Second-order perturbation theory made rigorous: a lower bound on the ¹D° energy of Ba⁵⁰⁺

In Ba⁵⁰⁺, N = 6 electrons move around a fixed nucleus of charge Z = 56. In atomic units their nonrelativistic Hamiltonian is H = Σ h_i + Σ 1/r_ij, with h = −½∇² − Z/r and the second sum over the 15 pairs. We bound E, the lowest energy with total spin S = 0, orbital angular momentum L = 2 and odd parity, in the continuum and not just in a basis set. H conserves those and the z components of S and L, so we fix them all. States and levels of H always mean those of this sector. Working is shown rounded, but the final bounds have been verified in interval arithmetic from the exact integrals. Bounds on E are rounded outwards, and the windows between them come from the printed numbers. Some other working uses unrounded values, so its last digits may not match, and a number printed as zero may only be small.

Shells and pairs
The levels of h are −Z²/2n², which is −1568 for the K shell (1s) and −392 for the L shell (2s and 2p). Call everything orthogonal to them external, or X. There h ≥ −Z²/18 = −174.2. The lowest occupation of the shells is K²L⁴, with a one-electron energy of −(3/2)Z² = −4704. Its only ¹D° term comes from the configuration 1s² 2s 2p³. Call it Φ. Here are the hydrogenic pair states ψ, with the mean number of pairs that Φ has in each. The last column is the squared norm of the part of ψ/r₁₂ in which both electrons are external.
pair | number | ⟨r₁₂⟩ | ⟨1/r₁₂⟩ | both external
1s² ¹S | 1 | 0.03906 | 35.00 | 601
1s2s ¹S | 1/2 | 0.1102 | 12.98 | 114
1s2s ³S | 3/2 | 0.1118 | 10.52 | 3.10
1s2p ¹P° | 3/2 | 0.09122 | 14.55 | 59.2
1s2p ³P° | 9/2 | 0.09610 | 12.64 | 13.7
2s² ¹S | 0 | 0.1512 | 8.422 | –
2s2p ¹P° | 3/2 | 0.1201 | 10.72 | 40.2
2s2p ³P° | 3/2 | 0.1590 | 7.438 | 4.99
2p² ¹S | 0 | 0.1220 | 12.14 | –
2p² ³P | 3/2 | 0.1289 | 9.188 | 11.3
2p² ¹D | 3/2 | 0.1261 | 10.37 | 40.3
The pairs 2s² ¹S and 2p² ¹S have the same symmetry. The element between them is 0.03371 for r₁₂.

The upper bound
Summed over the pairs, the repulsion is 35.00 + (1/2)·12.98 + (3/2)·10.52 + (3/2)·14.55 + (9/2)·12.64 + (3/2)·10.72 + (3/2)·7.438 + (3/2)·9.188 + (3/2)·10.37 = 192.6, so the hydrogenic state has the energy −4511.4. With Z − q in place of Z in its orbitals, it has −(3/2)(Z² − q²) + 3.439(Z − q). That is least at q = 1.15, and gives E ≤ −4513.4. Hydrogenic orbitals with the separate charges 55.6 for 1s, 54.3 for 2s and 53.4 for 2p, made orthogonal in order of n, give E ≤ −4514.7.

Floors under the other states
Bazley's inequality says that 1/r₁₂ ≥ Π(Π r₁₂ Π)⁻¹Π for any projector Π on pair states. For each pair we may choose Π according to where the other electrons are, since that commutes with everything that acts on the pair. Take Π to project on the KK, KL or LL pair states, whichever makes the number of K electrons 2. The resulting Hamiltonian conserves the occupation of the shells. With two K electrons, each pair within the K and L shells keeps a repulsion of 1/⟨r₁₂⟩. The exception is 2s² ¹S with 2p² ¹S, whose 2 × 2 matrix has to be inverted. That gives them 7.050 and 8.735, with −1.948 between them. All other pairs keep nothing.

In K²L³X, the K and L electrons must have spin 1/2. Of such terms, 1s² 2s² 2p with 1s² 2p³ ²P° keeps the least repulsion, 25.60 + 9.075 + 3·8.943 + (1/2)·10.96 + (3/2)·10.41 + 7.050 + (1/2)·8.325 + (3/2)·6.288 = 103.2 in 1s² 2s² 2p, likewise 112.9 in 1s² 2p³, and −1.6 between them. The lower eigenvalue of that matrix is 103.0. In the same way, each other occupation that occurs in the sector has a floor under its energy.
occupation | one-electron energy ≥ | lowest term | repulsion kept | floor
K²L³X | −4486.2 | 1s² 2s² 2p with 1s² 2p³ ²P° | 103.0 | −4383.2
K²L²X² | −4268.4 | 1s² 2s² with 1s² 2p² ¹S | 68.1 | −4200.3
KL⁵ | −3528.0 | – | 0 | −3528.0
KL⁴X | −3310.2 | – | 0 | −3310.2
KL³X² | −3092.4 | – | 0 | −3092.4
L⁵X | −2134.2 | – | 0 | −2134.2
L⁴X² | −1916.4 | – | 0 | −1916.4
Of the remaining occupations that symmetry doesn't rule out, K²LX³ has the lowest floor, −4007.1.
Φ itself keeps a repulsion of 152.3, for an energy of −4551.7. So far, then, E ≥ −4551.8.

Treating Φ exactly
We needn't give up any repulsion in Φ. Let μ = ⟨Φ|H|Φ⟩ = −4511.4, and let R = (H − μ)Φ be the residual. Divide the states orthogonal to Φ into parts, such that H is at least the operator that equals μ + g_c on part c, and let w_c be the squared norm of R in that part. For a state aΦ + Σ χ_c, completing the square in each χ_c gives
⟨H − μ + x⟩ ≥ x|a|² + Σ [2 Re(a⟨χ_c|R⟩) + (x + g_c)|χ_c|²] ≥ [x − Σ w_c/(x + g_c)]|a|².
So E ≥ μ − x whenever every x + g_c is positive and x ≥ Σ w_c/(x + g_c). This is the Feshbach–Schur, or Löwdin, bound. Each gap g_c is a floor less μ.

Since Φ is an eigenstate of Σ h_i, R is just the part of (Σ 1/r_ij)Φ that is orthogonal to Φ. Its weight in KL³X² is (1/2)·114 + (3/2)·3.10 + (3/2)·59.2 + (9/2)·13.7 = 212. Its weight in K²L³X can be estimated from the spherical mean Y(r) of the potential that an outer electron feels from the others. The external part of Y times its orbital has a squared norm of ⟨Y²⟩ less the part within K and L, which is 3081 − 2706 = 375 for 2s and 3558 − 3205 = 353 for 2p. That adds up to 1435 over the outer electrons, and with exchange and the other moves it is 1204. Its whole squared norm is the variance σ² = 2551, and the lowest gap is g = 128.2. Temple's inequality would give x = σ²/g = 19.9. Our inequality with a single part needs x(x + 128.2) = 2551, or x = 17.5. But not all of R lies at the lowest floor. With one part for each occupation, x = 9.9:
part | weight w | gap g | w/(x + g)
K²L³X | 1204 | 128.2 | 8.7
K²L²X² | 145 | 311.1 | 0.5
KL⁵ | 82.6 | 983.4 | 0.1
KL⁴X | 287 | 1201 | 0.2
KL³X² | 212 | 1419 | 0.1
L⁵X | 19.6 | 2377 | 0.0
L⁴X² | 601 | 2595 | 0.2

Step 1
We can divide a part further by the hydrogenic shell n of its external electrons, counting the continuum as n = ∞. Beyond shell n, each has h ≥ −Z²/2(n + 1)². At each step we try separating the next shell wherever we can, as far as n = 4 for one external electron and n = 3 for two.

Fixing the angular momentum l of a lone external electron fixes the parity of the others and limits their L, which can rule out their lowest term. In each part of K²L³X that isn't yet divided by l, we try separating the l with the most weight among those that would raise the floor.

The Hamiltonian H′ behind the floors discards D = H − H′ ≥ 0, whose mean in Φ is Δ = 192.6 − 152.3 = 40.3. With P = |Φ⟩⟨Φ|, our bound amounts to dropping (1 − P)D(1 − P). If we drop (1 − τP)D(1 − τP) instead, R is multiplied by τ, and Φ loses (1 − τ)²Δ. Writing s = Σ w_c/(x + g_c), the condition becomes x ≥ (1 − τ)²Δ + τ²s, which at the best τ is x ≥ sΔ/(s + Δ).

Of the seven divisions that we try, we list the best two.
try | x falls by
separate n = 3 in K²L³X | 2.0
separate l = 1 in K²L³X | 0.2
use the discarded repulsion | 1.9
So we separate n = 3 in K²L³X. Then x = 7.9, with:
part | weight w | gap g | w/(x + g)
K²L³X with n = 3 for X | 408 | 128.2 | 3.0
K²L³X with n ≥ 4 for X | 795 | 204.4 | 3.7

Step 2
The floors don't need any repulsion in Φ. So where Π would put a pair's electron back in the L shell to make K²L⁴, we can instead project on pairs with that electron in shell n = 3. The largest eigenvalue of r₁₂ is under 13.62/Z with a K partner and 16.81/Z with an L partner, so that shell's floor in K²L³X rises by 56(2/13.62 + 3/16.81) = 18.2. But Φ then keeps only its KK repulsion, so Δ grows to 167.0.

Of the eight divisions that we try, we list the best one.
try | x falls by
separate n = 4 in K²L³X | 0.4
let the n = 3 electron of K²L³X feel the repulsion | 0.3
use the discarded repulsion | 1.3
So we use the discarded repulsion. Then x = 6.6, with s = 8.0.

Step 3
Of the eight divisions that we try, we list the best three.
try | x falls by
separate l = 1 in K²L³X with n = 3 for X | 0.0
separate n = 4 in K²L³X | 0.3
separate n = 3 in K²L²X² | 0.1
let the n = 3 electron of K²L³X feel the repulsion | −0.6
So we separate n = 4 in K²L³X. Then x = 6.3, with:
part | weight w | gap g | w/(x + g)
K²L³X with n = 4 for X | 115 | 204.4 | 0.5
K²L³X with n ≥ 5 for X | 680 | 239.7 | 2.8

Step 4
Of the eight divisions that we try, we list the best three.
try | x falls by
separate l = 1 in K²L³X with n = 3 for X | 0.0
separate l = 1 in K²L³X with n ≥ 5 for X | 0.0
separate n = 3 in K²L²X² | 0.1
let the n = 3 electron of K²L³X feel the repulsion | −0.5
We keep a try only if it lowers x by at least 0.2, before rounding. Here none does, so we stop.

The proof
Take x = 6.4. The lowest gap of any state is 128.2, so every x + g_c is positive, and Σ w_c/(x + g_c) = 408.25/134.61 + 115.05/210.83 + 680.33/246.11 + 145.22/317.50 + 82.605/989.84 + 286.62/1207.6 + 212.34/1425.4 + 19.601/2383.6 + 600.81/2601.4 = 7.51. With Δ = 40.29, that makes sΔ/(s + Δ) = 6.33 ≤ x. So E ≥ μ − 6.4, with μ ≥ −4511.5.

Result
−4517.9 ≤ E ≤ −4514.7. The window of 3.2 is 1.7% of the hydrogenic state's repulsion, where Bazley's inequality alone left 37.1. For comparison, we try the hydrogenic states of eight other terms, each at its best q. Four come out below our window, and the highest of those is 1s² 2s 2p³ ⁵S°. It has a repulsion of 3.319Z, so with q = 1.11 its energy is at most −4519.9. That proves that the lowest ¹D° state lies at least 2.0 above the lowest ⁵S° state.